Order of two Bloch levels at k = (1/2, 1/2, 0) in a monoclinic lattice with space group P2/c

A particle in the infinite continuum has H = −∇² + V, with

V = −0.2 C₁ − 0.1 C₂ − 0.1 C₃
C₁ = cos y
C₂ = cos x cos y
C₃ = sin y sin z

The coordinates are the phases bᵢ·r of the cell's reciprocal basis, so ∇² = ∂x² + 0.5∂x∂z + 1.25∂y² + 1.5∂z², with energies in units of ħ²b₁²/2m. Reciprocal vectors G = (h, j, l) have integer entries, and |G|² = h² + 0.5hl + 1.25j² + 1.5l².

At Bloch vector k = (1/2, 1/2, 0), sector A is even under (x, y, z) → (x, −y, z + π), and odd under (−x, −y, −z). Sector B is even under (−x, −y, −z), and odd under (x, −y, z + π). Bound their lowest levels, E_A and E_B, and Δ = E_B − E_A.

Bounds and percentage ranges are rounded outwards (lower limits down, upper ones up). Percentages and bounds on Δ come from the printed numbers.

Term by term V ≥ −(0.2×1 + 0.1×1 + 0.1×1) = −0.4, and subdividing the cell proves V ≥ v = −0.317.

Sector A has symmetrized waves of kinetic energy 0.5625, 1.8125, 2.3125, …, of which twelve are needed.

function | kinetic energy t | mean square
f₁ = sin(x/2) cos(y/2) | 0.5625 | 1/4
f₂ = cos(x/2 − z) sin(y/2) | 1.8125 | 1/4
f₃ = cos(x/2 + z) sin(y/2) | 2.3125 | 1/4
f₄ = sin(3x/2) cos(y/2) | 2.5625 | 1/4
f₅ = sin(x/2) cos(3y/2) | 3.0625 | 1/4
f₆ = cos(x/2 − z) sin(3y/2) | 4.3125 | 1/4
f₇ = cos(x/2 + z) sin(3y/2) | 4.8125 | 1/4
f₈ = sin(3x/2) cos(3y/2) | 5.0625 | 1/4
f₉ = sin(x/2) cos(5y/2) | 8.0625 | 1/4
f₁₀ = cos(x/2 − z) sin(5y/2) | 9.3125 | 1/4
f₁₁ = cos(x/2 + z) sin(5y/2) | 9.8125 | 1/4
f₁₂ = sin(3x/2) cos(5y/2) | 10.0625 | 1/4

C₁f₁ = (1/2) f₁ + (1/2) f₅
C₂f₁ = −(1/4) f₁ + (1/4) f₄ − (1/4) f₅ + (1/4) f₈
C₃f₁ = (1/4) f₂ − (1/4) f₃ + (1/4) f₆ − (1/4) f₇
Vf₁ = −0.075 f₁ − 0.025 f₂ + 0.025 f₃ − 0.025 f₄ − 0.075 f₅ − 0.025 f₆ + 0.025 f₇ − 0.025 f₈
C₁f₅ = (1/2) f₁ + (1/2) f₉
C₂f₅ = −(1/4) f₁ + (1/4) f₄ − (1/4) f₉ + (1/4) f₁₂
C₃f₅ = −(1/4) f₂ + (1/4) f₃ + (1/4) f₁₀ − (1/4) f₁₁
Vf₅ = −0.075 f₁ + 0.025 f₂ − 0.025 f₃ − 0.025 f₄ − 0.075 f₉ − 0.025 f₁₀ + 0.025 f₁₁ − 0.025 f₁₂

So f₁ has energy θ = 0.5625 − 0.075 = 0.4875, and squared couplings (after normalization) w₂ = 0.025² = 0.000625, w₃ = 0.025² = 0.000625, w₄ = 0.025² = 0.000625, w₅ = 0.075² = 0.005625, w₆ = 0.025² = 0.000625, w₇ = 0.025² = 0.000625 and w₈ = 0.025² = 0.000625. Orthogonal to f₁ and f₅, H ≥ t + v ≥ 1.8125 − 0.317 = 1.4955. So E = 0.4834 is a lower bound if the Schur complement of H − E on f₁ and f₅ is nonnegative. Each other function lowers that by at most the product of its couplings over t + v − E, which leaves 1/4 × [[a, b], [b, c]], with
a = 0.0041 − 0.000625/1.0121 − 0.000625/1.5121 − 0.000625/1.7621 − 0.000625/3.5121 − 0.000625/4.0121 − 0.000625/4.2621 ≥ 0.00223
c = 2.5791 − 0.000625/1.0121 − 0.000625/1.5121 − 0.000625/1.7621 − 0.005625/7.2621 − 0.000625/8.5121 − 0.000625/9.0121 − 0.000625/9.2621 ≥ 2.57672
|b| = |−0.075 + 0.000625/1.0121 + 0.000625/1.5121 − 0.000625/1.7621| ≤ 0.07433
As a > 0 and ac ≥ b², E_A ≥ 0.4834. From above, f₁ + u f₅ has energy (0.4875 − 0.15 u + 3.0625 u²)/(1 + u²), and u = 0.029 gives E_A ≤ 0.4854.

Sector B starts at t = 0.5625, 1.8125, 2.3125, …, of which twelve are needed.

function | t | mean square
g₁ = sin(x/2) sin(y/2) | 0.5625 | 1/4
g₂ = cos(x/2 − z) cos(y/2) | 1.8125 | 1/4
g₃ = cos(x/2 + z) cos(y/2) | 2.3125 | 1/4
g₄ = sin(3x/2) sin(y/2) | 2.5625 | 1/4
g₅ = sin(x/2) sin(3y/2) | 3.0625 | 1/4
g₆ = cos(x/2 − z) cos(3y/2) | 4.3125 | 1/4
g₇ = cos(x/2 + z) cos(3y/2) | 4.8125 | 1/4
g₈ = sin(3x/2) sin(3y/2) | 5.0625 | 1/4
g₉ = sin(x/2) sin(5y/2) | 8.0625 | 1/4
g₁₀ = cos(x/2 − z) cos(5y/2) | 9.3125 | 1/4
g₁₁ = cos(x/2 + z) cos(5y/2) | 9.8125 | 1/4
g₁₂ = sin(3x/2) sin(5y/2) | 10.0625 | 1/4

C₁g₁ = −(1/2) g₁ + (1/2) g₅
C₂g₁ = (1/4) g₁ − (1/4) g₄ − (1/4) g₅ + (1/4) g₈
C₃g₁ = (1/4) g₂ − (1/4) g₃ − (1/4) g₆ + (1/4) g₇
Vg₁ = 0.075 g₁ − 0.025 g₂ + 0.025 g₃ + 0.025 g₄ − 0.075 g₅ + 0.025 g₆ − 0.025 g₇ − 0.025 g₈
C₁g₅ = (1/2) g₁ + (1/2) g₉
C₂g₅ = −(1/4) g₁ + (1/4) g₄ − (1/4) g₉ + (1/4) g₁₂
C₃g₅ = (1/4) g₂ − (1/4) g₃ − (1/4) g₁₀ + (1/4) g₁₁
Vg₅ = −0.075 g₁ − 0.025 g₂ + 0.025 g₃ − 0.025 g₄ − 0.075 g₉ + 0.025 g₁₀ − 0.025 g₁₁ − 0.025 g₁₂

Here θ = 0.5625 + 0.075 = 0.6375, and w₂ = 0.025² = 0.000625, w₃ = 0.025² = 0.000625, w₄ = 0.025² = 0.000625, w₅ = 0.075² = 0.005625, w₆ = 0.025² = 0.000625, w₇ = 0.025² = 0.000625 and w₈ = 0.025² = 0.000625. Keeping g₁ and g₅, with E = 0.633 below 1.8125 − 0.317:
a = 0.0045 − 0.000625/0.8625 − 0.000625/1.3625 − 0.000625/1.6125 − 0.000625/3.3625 − 0.000625/3.8625 − 0.000625/4.1125 ≥ 0.00242
c = 2.4295 − 0.000625/0.8625 − 0.000625/1.3625 − 0.000625/1.6125 − 0.005625/7.1125 − 0.000625/8.3625 − 0.000625/8.8625 − 0.000625/9.1125 ≥ 2.42692
|b| = |−0.075 − 0.000625/0.8625 − 0.000625/1.3625 + 0.000625/1.6125| ≤ 0.0758
As a > 0 and ac ≥ b², E_B ≥ 0.633. From above, g₁ + u g₅ has energy (0.6375 − 0.15 u + 3.0625 u²)/(1 + u²), and u = 0.031 gives E_B ≤ 0.6352.

So far 0.1476 ≤ Δ ≤ 0.1518, which already puts A lower. Now let P project on a sector's n functions of least kinetic energy, listed above or not. Ritz's upper bound ignores the rest. Schur's lower bound keeps the couplings to them, but lowers V to −0.317 among them. Aronszajn's lowers W = V + 0.317 ≥ 0 to WP(PWP)⁻¹PW, and also bounds the second level, which Temple's inequality needs.

sector | n | Ritz (upper) | Schur | Aronszajn | Temple | (upper − best lower)/splitting | time
A | 1 | 0.4875 | 0.4831 | 0.4832 | 0.4782 | 2.9% | 4 ms
A | 3 | 0.4868 | 0.4834 | 0.4834 | 0.4809 | 2.3% | 4 ms
A | 7 | 0.48408 | 0.48374 | 0.48374 | 0.48311 | 0.23% | 5 ms
A | 16 | 0.4837673 | 0.4837660 | 0.4837660 | 0.4837604 | 0.00087% | 5 ms
B | 1 | 0.6375 | 0.6327 | 0.6328 | 0.6266 | 3.1% | 5 ms
B | 3 | 0.6366 | 0.6329 | 0.6329 | 0.6289 | 2.5% | 5 ms
B | 7 | 0.63374 | 0.63344 | 0.63344 | 0.63266 | 0.20% | 5 ms
B | 16 | 0.6334669 | 0.6334654 | 0.6334654 | 0.6334568 | 0.0010% | 5 ms

Hence 0.1496981 ≤ Δ ≤ 0.1497009, and A is lower. Among all the levels at this k (uncertified), E_A is band 2 and E_B is band 3.

First-order perturbation theory gives Δ = 0.15. Second order gives 0.4875 − 0.000625/1.25 − 0.000625/1.75 − 0.000625/2 − 0.005625/2.5 − 0.000625/3.75 − 0.000625/4.25 − 0.000625/4.5 ≈ 0.483628 for A, which is provably too low, by 0.092% to 0.094% of |Δ|. For B it gives 0.6375 − 0.000625/1.25 − 0.000625/1.75 − 0.000625/2 − 0.005625/2.5 − 0.000625/3.75 − 0.000625/4.25 − 0.000625/4.5 ≈ 0.633628, which is provably too high, by about 0.11% of |Δ|.

Against E_B ≈ 0.6334655 (from a more precise calculation), at n = 7 the Ritz value, 0.6337325, is 0.0002670 too high and the Schur bound, 0.6334445, is 0.0000210 too low. The omitted part of the state has mean kinetic energy 4.9 and mean potential −0.01 (uncertified), where the bound assumes −0.317. Giving every omitted function the least of their kinetic energies, 4.8125, makes the Schur bound 0.6334343, which multiplies its error by 1.5. Using the floor −0.4 instead makes the Schur bound 0.6334383, which multiplies its error by 1.3.